A two-dimensional donor in a disc with a harmonic potential and a Robin wall: Temple and Lehmann bounds

In effective atomic units, H = −½∇² − 1/r + ½r² acts in the 2D continuum region r < 1.5, with ∂ψ/∂r = ½ψ at r = 1.5. States go as e^(imφ). Enclose E, the lowest level with m = 0. Levels are counted within that sector.

Bounds, including intermediate ones, are rounded outwards (lower ones down, upper ones up). Gaps and percentages come from the printed numbers.

If E < ρ ≤ E₂, the second level, then (H − E)(H − ρ) ≥ 0. That gives Temple's E ≥ ⟨H⟩ − variance/(ρ − ⟨H⟩) whenever ⟨H⟩ < ρ. A polynomial with one node whose local energy Hψ/ψ is proved to exceed 0.57 shows that E₂ does too. Rounding down, take ρ = 0.5.

Put r = 1.5x and write the radial function as f(x). On 0 < x < 1,
  Hf = [−16x f″ − 16f′ − (48 − 81x³)f]/(72x).
The measure is x dx, and f needs f′(1) = (3/4)f(1). In two dimensions ⟨H²⟩ diverges without the cusp f′(0) = −3f(0), so that is imposed too. The first three basis functions are
  f₁ = 5 − 15x + 6x²,  Hf₁ = 14/3 − 4x + (45/8)x² − (135/8)x³ + (27/4)x⁴
  f₂ = 9x² − 5x³,  Hf₂ = −8 + 4x + (10/3)x² + (81/8)x⁴ − (45/8)x⁵
  f₃ = 13x³ − 9x⁴,  Hf₃ = −26x + (70/3)x² + 6x³ + (117/8)x⁵ − (81/8)x⁶
i, j | ⟨fᵢ, fⱼ⟩ | ⟨fᵢ, Hfⱼ⟩ | ⟨Hfᵢ, Hfⱼ⟩
1, 1 | 15/4 | 5777/3360 | 457987/161280
1, 2 | −99/28 | −6179/6720 | −7363927/1774080
2, 2 | 211/56 | −1257/2240 | 18963383/2661120
1, 3 | −93/28 | −961/840 | −310399/63360
2, 3 | 97/28 | −103/3080 | 137102227/17297280
3, 3 | 129/40 | 7429/12320 | 27848531/2661120

Alone, f₁ has ⟨H⟩ = 5777/12600 ≈ 0.4585 and variance 0.5470. Subtracting 0.5470/0.0415 ≈ 13.2 gives E ≥ −12.8.
The 2×2 secular equation 2941056ε² + 3844320ε − 3270007 = 0 has roots −1.8941 and 0.58700 (rounded up), so E ≤ −1.8941. Lehmann's vector, which maximizes the Temple bound, is near
  f = 8f₁ + 7f₂ = 40 − 120x + 111x² − 35x³,
  Hf = −56/3 − 4x + (205/3)x² − 135x³ + (999/8)x⁴ − (315/8)x⁵,
with ⟨H⟩ ≈ −0.714 and variance 1.797. Subtracting 1.797/1.214 ≈ 1.480 gives E ≥ −2.20.
The 3×3 secular equation ε³ − 6.71872ε² − 12.6002ε + 9.31999 ≈ 0 has roots −1.9864, 0.57726 and 8.1279 (rounded up), so E ≤ −1.9864. Lehmann's vector is near
  f = 6f₁ + 10f₂ − 3f₃ = 30 − 90x + 126x² − 89x³ + 27x⁴,
  Hf = −52 + 94x − (35/12)x² − (477/4)x³ + (567/4)x⁴ − (801/8)x⁵ + (243/8)x⁶,
with ⟨H⟩ ≈ −1.98092 and variance 0.03184. Subtracting 0.03184/2.481 ≈ 0.01283 gives E ≥ −1.9938.

More polynomials close the gap, which is given relative to Δ = E₂ − E ≈ 2.56:
functions | Ritz upper | Temple with Ritz's vector | Lehmann lower | gap/Δ | seconds
1 | 1 | −13 | −13 | 5.5 | 0.002
2 | −1.89 | −2.29 | −2.20 | 0.12 | 0.003
3 | −1.9864 | −1.9938 | −1.9935 | 0.0028 | 0.005
4 | −1.98718 | −1.98772 | −1.98770 | 2.0e-4 | 0.008
6 | −1.98721646 | −1.98721704 | −1.98721698 | 2.0e-7 | 0.009
8 | −1.98721647598 | −1.98721647628 | −1.98721647622 | 9.4e-11 | 0.01

At ρ = 0.5, raising the lower bound from −1.9935 to −1.98721647622 closes 89% of the 3-function gap.

Local-energy bounds on the same level with ∂ψ/∂r = −σψ at r = 1.5:
σ | lower | upper
0 | −1.9308 | −1.9307
0.7 | −1.8871 | −1.8870
7 | −1.8033 | −1.8032
∞ (ψ = 0) | −1.7697 | −1.7696